Temple's inequality by Wick ordering in two dimensions

(a) A particle in two dimensions has H = −∇² + V with V = x⁴/2 + 2y⁴ + 4x² + xy/4 + y² (ħ²/2m = 1). E₀ is its lowest energy. Enclose E₀ from the mean and variance of H in a Gaussian.
(b) As in (a), with V = x⁴/2 + 2y⁴ + 4x² + xy/4 + 4y².

Bounds are rounded outwards (lower ones down, upper ones up), and energy variances are rounded up. Gaps and percentages come from the rounded numbers as printed.

(a) The ground state is unchanged by every reversal of coordinates that keeps V; let E₁ be the next such level. With V₀ = 4x² + 4y²,
  V − V₀ = (1/2)(x² − y²)² + (3/2)(y² − 1)² + (xy + 1/8)² − 97/64
V₀'s first such excited state is the one that grows as x² times its Gaussian, at 2 + 2 + 4 + 4 = 12, so E₁ ≥ 12 − 97/64 > 52/5 = ρ. If E₁ ≥ ρ, then (H − E₀)(H − ρ) ≥ 0, so a state of mean energy η < ρ and variance σ² gives Temple's bounds η − σ²/(ρ − η) ≤ E₀ ≤ η.

If a Gaussian φ² gives x the variance α, the Wick powers :x²: = x² − α, :x³: = x³ − 3αx and :x⁴: = x⁴ − 6αx² + 3α² are orthogonal, with ⟨(:xⁿ:)²⟩ = n!αⁿ. Mixed powers are their products. In them, the constant term of Hφ/φ is η and the rest gives σ².

Take φ = e^(−x² − y²), with variances (1/4, 1/4). Then
  Hφ/φ = x⁴/2 + 2y⁴ + xy/4 − 3y² + 4
    = (1/2):x⁴: + 2:y⁴: + (3/4):x²: + (1/4):xy: + 119/32
  σ² = (1/2)²(3/32) + 2²(3/32) + (3/4)²(1/8) + (1/4)²(1/16) ≤ 0.473
with 79% of that from :y⁴:. So η = 119/32 and E₀ ≥ 119/32 − 0.473/(52/5 − 119/32) > 3.647.

So 3.647 ≤ E₀ ≤ 3.719, a gap of 1.9% of the zero-point energy. Numerically (uncertified) E₀ ≈ 3.6925. On the same scale the lower bound misses it by 1.2%, and the upper by 0.72%.

(b) With V₀ = 4x² + 4y²,
  V − V₀ = (1/2)(x² − y²)² + 3y⁴/2 + (xy + 1/8)² − 1/64
V₀'s first such excited state is the one that grows as x² times its Gaussian, at 2 + 2 + 4 + 4 = 12, so E₁ ≥ 12 − 1/64 > 119/10 = ρ.

Take φ = e^(−x² − 3y²/2), with variances (1/4, 1/6). Then
  Hφ/φ = x⁴/2 + 2y⁴ + xy/4 − 5y² + 5
    = (1/2):x⁴: + 2:y⁴: + (3/4):x²: + (1/4):xy: − 3:y²: + 425/96
  σ² = (1/2)²(3/32) + 2²(1/54) + (3/4)²(1/8) + (1/4)²(1/24) + 3²(1/18) ≤ 0.671
with 75% of that from :y²:. So η = 425/96 and E₀ ≥ 425/96 − 0.671/(119/10 − 425/96) > 4.3372.

Take φ = e^(−9x²/8 − 5y²/4), with variances (2/9, 1/5). Then
  Hφ/φ = x⁴/2 + 2y⁴ − 17x²/16 + xy/4 − 9y²/4 + 19/4
    = (1/2):x⁴: + 2:y⁴: − (19/48):x²: + (1/4):xy: + (3/20):y²: + 23641/5400
  σ² = (1/2)²(128/2187) + 2²(24/625) + (19/48)²(8/81) + (1/4)²(2/45) + (3/20)²(2/25) ≤ 0.189
with 81% of that from :y⁴:. So η = 23641/5400 and E₀ ≥ 23641/5400 − 0.189/(119/10 − 23641/5400) > 4.3528.

So 4.3528 ≤ E₀ ≤ 4.3780, a gap of 0.58% of the zero-point energy. Numerically (uncertified) E₀ ≈ 4.36889. On the same scale the lower bounds 4.3372 and 4.3528 miss it by 0.73% and 0.37%, and the upper bounds 4.4271 and 4.3780 by 1.3% and 0.21%.